Bound states of a tree with three attractive vertices and four leads

The wires are AB, BC, BE, CD, DF, EG, FH, GI of length 1. Half-infinite leads start at B, F (two of them) and G. A continuous ψ has the energy ∫ψ′² + Σαψ(vertex)², with α = −1 at C and E; α = −1/2 at G; α = 0 at F; α = 1 at D and I; α = 2 at A and H; α = 3 at B. Count the levels λ = −κ² below the continuum, and bound them.

Bounds on λ and κ are rounded outwards (lower ones down, upper ones up), and for the supersolution κ coth κℓ is rounded down and κ/sinh κℓ up. Percentages and factors come from the printed bounds, and are rounded up.

For given vertex values, named after the vertices, the least energy is approached with ψ linear on the wires and nearly constant on the leads:

3A² + 6B² + C² + 3D² + E² + 2F² + 3G²/2 + 3H² + 2I² − 2AB − 2BC − 2BE − 2CD − 2DF − 2EG − 2FH − 2GI
= 3(A − B/3)² + 3(H − F/3)² + (5/3)(F − 3D/5)² + (12/5)(D − 5C/12)² + (7/12)(C − 12B/7)² + (83/21)(B − 21E/83)² + (62/83)(E − 83G/62)² + (5/31)(G − 31I/5)² − (21/5)I².

With one negative square, there is exactly one negative level.

Cutting every wire at its midpoint lowers all levels, and forcing ψ = 0 at a vertex's neighbours raises the lowest. Either way, each attractive vertex is left at the centre of a star, whose κ solves one equation.

vertex | cut star | pinned star
C, E | κ[2 tanh(κ/2)] = 1, κ ≤ 1.044 | unbound: Σ1/ℓ = 2 ≥ 1
G | κ[1 + 2 tanh(κ/2)] = 1/2, κ ≤ 0.367 | unbound: Σ1/ℓ = 2 ≥ 1/2

So λ₁ ≥ −1.09. No pinned star binds, though the network does.

For given vertex values, the least energy plus κ²∫ψ² is a quadratic form. Its matrix Q has the diagonal α + κ×(leads) + Σκ coth κℓ and the off-diagonals −κ/sinh κℓ. At κ = 0.21, (κ coth κℓ, κ/sinh κℓ) is (1.014, 0.993) for ℓ = 1. Rounded down and applied to (8, 24, 39, 16, 104, 8, 83, 3, 41), Q gives

A: 3.014×8 − 0.993×24 = 0.28
B: 6.252×24 − 0.993×(8 + 39 + 104) = 0.105
C: 1.028×39 − 0.993×(24 + 16) = 0.372
D: 3.028×16 − 0.993×(39 + 8) = 1.777
E: 1.028×104 − 0.993×(24 + 83) = 0.661
F: 2.448×8 − 0.993×(16 + 3) = 0.717
G: 1.738×83 − 0.993×(104 + 41) = 0.269
H: 3.014×3 − 0.993×8 = 1.098
I: 2.014×41 − 0.993×83 = 0.155

Such a positive vector with no negative row (a supersolution) makes Q positive semidefinite, so λ₁ ≥ −0.0441. In general Q has one negative pivot for each level below −κ². Take the pivots from A to I.

At κ = 0.199 they are 3.01, 5.91, 0.859, 1.88, 0.807, 1.89, 0.494, 2.48, 0.0089, and at 0.198 the negative one is I's −1.9×10⁻⁵, so −0.03961 ≤ λ₁ ≤ −0.03920.

Against that upper bound, κ² of the deepest cut star overstates the binding energy by at most a factor of 28, and the supersolution, with κ set just above the numerical ground state's, overstates it by at most 13%.

With R the inverse of the zero-energy form's matrix, changing one α by −1/Rᵥᵥ makes that form singular, and a level passes through zero.

vertex | α | Rᵥᵥ | the count becomes
A | 2 | 1/3 | 2 for α < −1
B | 3 | 0 | 1 for every α
C | −1 | 12/7 | 2 for α < −19/12 ≈ −1.58
D | 1 | 5/7 | 2 for α < −2/5
E | −1 | −83/21 | 0 for α ≥ −62/83 ≈ −0.747
F | 0 | 6/7 | 2 for α < −7/6 ≈ −1.17
G | −1/2 | −62/21 | 0 for α ≥ −5/31 ≈ −0.161
H | 2 | 3/7 | 2 for α < −1/3
I | 1 | −5/21 | 0 for α ≥ 26/5